A contact force in a linear-plus-cubic potential

(a) A particle on the line has H = −d²/dx² − 4δ(x) + V with V = |x|³ + |x|/2 (ħ²/2m = 1). Enclose its lowest energy E₀.
(b) As in (a), with V = |x|³ + |x|.
(c) As in (a), with V = |x|³ + 9|x|.

Bounds are rounded outwards (lower ones down, upper ones up). Gaps and percentages come from the rounded numbers as printed.

(a) The ground state is even, so work on x > 0. The energy is ∫(ψ′² + Vψ²) − 2ψ(0)². Completing the square with any W gives ∫((ψ′ + Wψ)² + Uψ²), with U = V + W′ − W², plus a boundary term. The boundary term is (W(0) − 2)ψ(0)², so W(0) = 2 gives E₀ ≥ inf U.

For W = 2, U = x³ + x/2 − 4, and
  U + 4 = x³ + x/2 ≥ 0
so E₀ ≥ −4.

With W = 2 + ax, inf U is largest near a = 0.167. For W = 2 + x/6, U = x³ + x/2 + 1/6 − (x²/36 + 2x/3 + 4), and
  U + 1483/384 = x³ − x²/36 − x/6 + 11/384 = (x − 1/4)²(x + 11/24) + x²/72 ≥ 0
so E₀ ≥ −1483/384 > −3.862.

Upper bound. In this form of the energy a trial state needs no condition at 0. Take ψ = (1 + 2x/3)φ with φ = e^(−8x/3), so that ψ′/φ = −16x/9 − 2. Averaging over the normalized φ², ⟨xⁿ⁺¹⟩/⟨xⁿ⟩ = 3(n + 1)/16, so ⟨x⟩ = 3/16, ⟨x²⟩ = 9/128, ⟨x³⟩ = 81/2048, ⟨x⁴⟩ = 243/8192 and ⟨x⁵⟩ = 3645/131072. Then
  norm = ⟨4x²/9 + 4x/3 + 1⟩ = 1/32 + 1/4 + 1 = 41/32
  kinetic = ⟨256x²/81 + 64x/9 + 4⟩ = 2/9 + 4/3 + 4 = 50/9
  potential = ⟨4x⁵/9 + 4x⁴/3 + 11x³/9 + 2x²/3 + x/2⟩ = 405/32768 + 81/2048 + 99/2048 + 3/64 + 3/32 = 7893/32768
Also ψ(0)²/∫φ² = 16/3, so E₀ ≤ (50/9 + 7893/32768 − 32/3)/(41/32) < −3.801.

So −3.862 ≤ E₀ ≤ −3.801, a gap of 31% of the height above the sum of min V and the bare contact level (0.195). Numerically (uncertified) E₀ ≈ −3.8051. On the same scale the lower bounds −4.000 and −3.862 miss it by 100% and 29%, and the upper by 2.1%.

(b) The boundary term is (W(0) − 2)ψ(0)², so W(0) = 2 gives E₀ ≥ inf U.

For W = 2, U = x³ + x − 4, and
  U + 4 = x³ + x ≥ 0
so E₀ ≥ −4.

With W = 2 + ax, inf U is largest near a = 0.284. For W = 2 + 3x/10, U = x³ + x + 3/10 − (9x²/100 + 6x/5 + 4), and
  U + 1871/500 = x³ − 9x²/100 − x/5 + 21/500 = (x − 3/10)²(x + 79/180) + (16/225)(x − 3/16)² ≥ 0
so E₀ ≥ −1871/500 = −3.742.

Upper bound. Take ψ = (1 + 9x/8)φ with φ = e^(−3x), so that ψ′/φ = −27x/8 − 15/8. Averaging over the normalized φ², ⟨xⁿ⁺¹⟩/⟨xⁿ⟩ = (n + 1)/6, so ⟨x⟩ = 1/6, ⟨x²⟩ = 1/18, ⟨x³⟩ = 1/36, ⟨x⁴⟩ = 1/54 and ⟨x⁵⟩ = 5/324. Then
  norm = ⟨81x²/64 + 9x/4 + 1⟩ = 9/128 + 3/8 + 1 = 185/128
  kinetic = ⟨729x²/64 + 405x/32 + 225/64⟩ = 81/128 + 135/64 + 225/64 = 801/128
  potential = ⟨81x⁵/64 + 9x⁴/4 + 145x³/64 + 9x²/4 + x⟩ = 5/256 + 1/24 + 145/2304 + 1/8 + 1/6 = 479/1152
Also ψ(0)²/∫φ² = 6, so E₀ ≤ (801/128 + 479/1152 − 12)/(185/128) = −6136/1665 < −3.685.

So −3.742 ≤ E₀ ≤ −3.685, a gap of 18% of the height above the sum of min V and the bare contact level (0.310). Numerically (uncertified) E₀ ≈ −3.6904. On the same scale the lower bounds −4.000 and −3.742 miss it by 100% and 17%, and the upper by 1.7%.

(c) The boundary term is (W(0) − 2)ψ(0)², so W(0) = 2 gives E₀ ≥ inf U.

For W = 2, U = x³ + 9x − 4, and
  U + 4 = x³ + 9x ≥ 0
so E₀ ≥ −4.

With W = 2 + ax, inf U is largest near a = 1.71. For W = 2 + 27x/16, U = x³ + 9x + 27/16 − (729x²/256 + 27x/4 + 4), and
  U + 37/16 = x³ − 729x²/256 + 9x/4 = x(x − 3/2)² + 39x²/256 ≥ 0
so E₀ ≥ −37/16 > −2.313.

With W = 2 + ax/(x + 2), inf U is largest near a = 3.91. For W = 2 + 4x/(x + 2), U = x³ + 9x + 8/(x + 2)² − 4(3x + 2)²/(x + 2)², and
  (x + 2)²(U + 32/15) = x⁵ + 4x⁴ + 13x³ + 32x²/15 − 52x/15 + 8/15 = (x − 1/4)²(x³ + 64x/5 + 128/15) + 9x⁴/2 + 11x³/80 ≥ 0
so E₀ ≥ −32/15 > −2.134.

With W = 2 + ax/(x + 5), inf U is largest near a = 9.67. For W = 2 + 29x/(3(x + 5)), U = x³ + 9x + 145/(3(x + 5)²) − 25(7x + 6)²/(9(x + 5)²), and
  (x + 5)²(U + 31/15) = x⁵ + 10x⁴ + 34x³ − 1982x²/45 + 37x/3 = x(x − 1/2)²(x² + 11x + 115/4) + 16x(x − 203/360)² + 1889x/32400 ≥ 0
so E₀ ≥ −31/15 > −2.067.

Upper bound. Take ψ = (1 + 15x/8)φ with φ = e^(−15x/4), so that ψ′/φ = −225x/32 − 15/8. Averaging over the normalized φ², ⟨xⁿ⁺¹⟩/⟨xⁿ⟩ = 2(n + 1)/15, so ⟨x⟩ = 2/15, ⟨x²⟩ = 8/225, ⟨x³⟩ = 16/1125, ⟨x⁴⟩ = 128/16875 and ⟨x⁵⟩ = 256/50625. Then
  norm = ⟨225x²/64 + 15x/4 + 1⟩ = 1/8 + 1/2 + 1 = 13/8
  kinetic = ⟨50625x²/1024 + 3375x/128 + 225/64⟩ = 225/128 + 225/64 + 225/64 = 1125/128
  potential = ⟨225x⁵/64 + 15x⁴/4 + 2089x³/64 + 135x²/4 + 9x⟩ = 4/225 + 32/1125 + 2089/4500 + 6/5 + 6/5 = 13097/4500
Also ψ(0)²/∫φ² = 15/2, so E₀ ≤ (1125/128 + 13097/4500 − 15)/(13/8) < −2.031.

So −2.067 ≤ E₀ ≤ −2.031, a gap of 1.8% of the height above the sum of min V and the bare contact level (1.96). Numerically (uncertified) E₀ ≈ −2.0401. On the same scale the lower bounds −4.000, −2.313, −2.134 and −2.067 miss it by 100%, 14%, 4.8% and 1.4%, and the upper by 0.46%.